A relativistic kinetic energy with a quartic potential in two dimensions

(a) A particle in two dimensions has H = √(p² + M²) + V with M = 0 and V = 2r⁴ − 2r³ + r/2 (ħ = c = 1). Enclose its lowest energy E₀.
(b) As in (a), with V = 4r⁴ − 2r³ + r/2.
(c) As in (a), with V = 9r⁴ − 2r³ + r/2.

Bounds are rounded outwards (lower ones down, upper ones up). Gaps and percentages come from the rounded numbers as printed.

(a) As e^(−t|p|) preserves positivity, Barta's |p| ≥ (|p|φ)/φ holds for φ > 0. On the Poisson kernel b(b² + r²)^(−3/2), and on its integral over b, |p| acts as −∂/∂b.

φ = (1 + r²)^(−1/2) gives |p| ≥ 1/(1 + r²). With U = V + 1/(1 + r²),
  (r² + 1)(U − 3/4) = 2r⁶ − 2r⁵ + 2r⁴ − 3r³/2 − 3r²/4 + r/2 + 1/4 = r(r − 3/4)²(2r³ + r² + 19r/8 + 3/2) + (21/128)(r − 22/21)² + 47/672 ≥ 0
so E₀ ≥ 3/4 = 0.75.

φ = (16/9 + r²)^(−3/2) gives |p| ≥ (8/3 − 3r²/4)/(16/9 + r²). With U = V + (8/3 − 3r²/4)/(16/9 + r²),
  (9r² + 16)(U − 17/16) = 18r⁶ − 18r⁵ + 32r⁴ − 55r³/2 − 261r²/16 + 8r + 7 = r(r − 5/6)²(18r³ + 12r² + 79r/2 + 30) + (847/144)(r − 12/11)² + 3r²/8 ≥ 0
so E₀ ≥ 17/16 > 1.062.

Upper bound. The state ψ = e^(−a²r²/2) has ⟨H⟩ = √π·a/2 + 4/a⁴ − 3√π/(2a³) + √π/(4a). That is least near a = 1.45, and a = 3/2 gives E₀ ≤ 3√π/4 + 64/81 − 4√π/9 + √π/6 = 64/81 + 17√π/36 < 1.628.

So 1.062 ≤ E₀ ≤ 1.628, a gap of 35% of the height above M + min V (1.60). Numerically (uncertified) E₀ ≈ 1.5973. On the same scale the lower bounds 0.750 and 1.062 miss it by 53% and 33%, and the upper by 1.9%.

(b) φ = (4/9 + r²)^(−1/2) gives |p| ≥ (2/3)/(4/9 + r²). With U = V + (2/3)/(4/9 + r²),
  (9r² + 4)(U − 9/8) = 36r⁶ − 18r⁵ + 16r⁴ − 7r³/2 − 81r²/8 + 2r + 3/2 = 36r⁴(r − 1/4)² + (r − 2/3)²(55r²/4 + 89r/6 + 461/144) + (49/144)(r − 10/21)² ≥ 0
so E₀ ≥ 9/8 = 1.125.

φ = (36/25 + r²)^(−3/2) gives |p| ≥ (12/5 − 5r²/6)/(36/25 + r²). With U = V + (12/5 − 5r²/6)/(36/25 + r²),
  (25r² + 36)(U − 3/2) = 100r⁶ − 50r⁵ + 144r⁴ − 119r³/2 − 175r²/3 + 18r + 6 = 100r⁴(r − 1/4)² + (r − 3/5)²(551r²/4 + 950r/9 + 50/3) + 11r³/45 + 623r²/300 ≥ 0
so E₀ ≥ 3/2 = 1.5.

Upper bound. The state ψ = e^(−a²r²/2) has ⟨H⟩ = √π·a/2 + 8/a⁴ − 3√π/(2a³) + √π/(4a). That is least near a = 1.87, and a = 2 gives E₀ ≤ √π + 1/2 − 3√π/16 + √π/8 = 1/2 + 15√π/16 < 2.162.

So 1.500 ≤ E₀ ≤ 2.162, a gap of 31% of the height above M + min V (2.13). Numerically (uncertified) E₀ ≈ 2.1287. On the same scale the lower bounds 1.125 and 1.500 miss it by 47% and 30%, and the upper by 1.6%.

(c) φ = (1/9 + r²)^(−1/2) gives |p| ≥ (1/3)/(1/9 + r²). With U = V + (1/3)/(1/9 + r²),
  (9r² + 1)(U − 11/8) = 81r⁶ − 18r⁵ + 9r⁴ + 5r³/2 − 99r²/8 + r/2 + 13/8 = (r − 1/2)²(81r⁴ + 63r³ + 207r²/4 + 77r/2 + 157/92) + (4225/368)(r − 21/65)² ≥ 0
so E₀ ≥ 11/8 = 1.375.

φ = (4/9 + r²)^(−3/2) gives |p| ≥ (4/3 − 3r²/2)/(4/9 + r²). With U = V + (4/3 − 3r²/2)/(4/9 + r²),
  (9r² + 4)(U − 15/8) = 81r⁶ − 18r⁵ + 36r⁴ − 7r³/2 − 243r²/8 + 2r + 9/2 = (r − 1/2)²(81r⁴ + 63r³ + 315r²/4 + 119r/2 + 263/108) + (3025/432)(r − 41/55)² ≥ 0
so E₀ ≥ 15/8 = 1.875.

Upper bound. The state ψ = e^(−a²r²/2) has ⟨H⟩ = √π·a/2 + 18/a⁴ − 3√π/(2a³) + √π/(4a). That is least near a = 2.32, and a = 7/3 gives E₀ ≤ 7√π/6 + 1458/2401 − 81√π/686 + 3√π/28 < 2.656.

So 1.875 ≤ E₀ ≤ 2.656, a gap of 30% of the height above M + min V (2.64). Numerically (uncertified) E₀ ≈ 2.6439. On the same scale the lower bounds 1.375 and 1.875 miss it by 48% and 29%, and the upper by 0.46%.